Free energy of the four-state Potts antiferromagnet on the square lattice

The infinite square lattice has a site at each integer (x,y). Bonds join sites that differ by (1,0) or (0,1). Each site has one of the colours a, b, c, d, and δᵢⱼ is 1 for equal colours and 0 otherwise. The Boltzmann weight has a factor (1/3)^δᵢⱼ for each bond. Bound κ = lim Z^(1/N), where Z sums these weights on a rectangle of N sites with free boundaries. The free energy per site is −kT ln κ.

Bounds are rounded outwards (lower ones down, upper ones up), and the gaps between them come from the printed numbers.

Let λₙ and μₙ be the growth factors of Z per row on an open strip and on a cylinder, with rows of n sites. Building Z column by column instead uses a matrix S that is symmetric, because the weights are mirror symmetric. Rayleigh's principle for S, with half of a strip as trial vector, gives κ^(n−m) ≥ λₙ/λₘ for odd m < n, and tr Sⁿ gives κⁿ ≤ μₙ for even n (Calkin–Wilf).

Each growth factor is the top eigenvalue of a transfer matrix T. Rows equivalent under spatial symmetry or any permutation of the states form one class. Entry (i, j) sums the weights of all rows of class j that can follow one of class i.

Strip of 1, on a alone: λ₁ = 10/3.
Strip of 2, on aa, ab: 27T = [28 216; 24 228], so λ₂ = (128 + 4√949)/27 ≈ 9.3046.
Cylinder of 2, joined both ways round, on aa, ab: 81T = [28 648; 24 684], so μ₂ = (356 + 16√481)/81 ≈ 8.7273.
Strip of 3, on aaa, aab, aba, abc: 243T = [82 1188 1782 2916; 66 1164 1566 3348; 66 1044 1926 3348; 54 1116 1674 3492] maps (2, 2, 2, 2) to (11936, 12288, 12768, 12672), so 11936/2 ≤ 243λ₃ ≤ 12768/2. Numerically, λ₃ ≈ 25.975.
Cylinder of 3, on aaa, aab, abc: 729T = [82 5346 8748; 66 5058 10044; 54 5022 10476] maps (41, 44, 45) to (632246, 677238, 694602), so 677238/44 ≤ 729μ₃ ≤ 694602/45. Numerically, μ₃ ≈ 21.154.

Each eigenvalue lies between a Rayleigh quotient and the largest ratio (Tv)ᵢ/vᵢ of a positive vector (Collatz–Wielandt), and what follows uses those enclosures unrounded, or the exact values. The table takes the best m, and gives the least gap so far in ln κ over the estimated entropy, Δ ≈ 1.23 per site. The time at n = 5 includes finding μ₅.
n | m | κ ≥ | κ ≤ | gap/Δ | time
2 | 1 | 2.7913 | 2.9542 | 4.6% | <0.01 s
3 | 1 | 2.7915 | – | 4.6% | <0.01 s
4 | 3 | 2.7916 | 2.7964 | 0.14% | <0.01 s
5 | 3 | 2.7916 | – | 0.14% | 0.02 s
6 | 5 | 2.79168 | 2.79191 | 0.0067% | 0.1 s
7 | 5 | 2.79168 | – | 0.0067% | 0.1 s
8 | 7 | 2.791689 | 2.791702 | 0.00038% | 2 s
9 | 7 | 2.791689 | – | 0.00038% | 2 s

Parity matters here: μ₃^(1/3) = 2.766 is below κ.

Altogether 2.791689 ≤ κ ≤ 2.791702, so 1.0266467 ≤ ln κ ≤ 1.0266515. With all weights raised to the powers 1 ∓ 0.005, μ₈ gives κ ≤ 2.794593 and κ ≤ 2.788830. As ln κ is convex in that power, chords to κ ≥ 2.791689 bound its slope, the mean log weight per site: −0.2080 ≤ ⟨ln w⟩ ≤ −0.2049. So the entropy has 1.2315 ≤ ln κ − ⟨ln w⟩ ≤ 1.2347.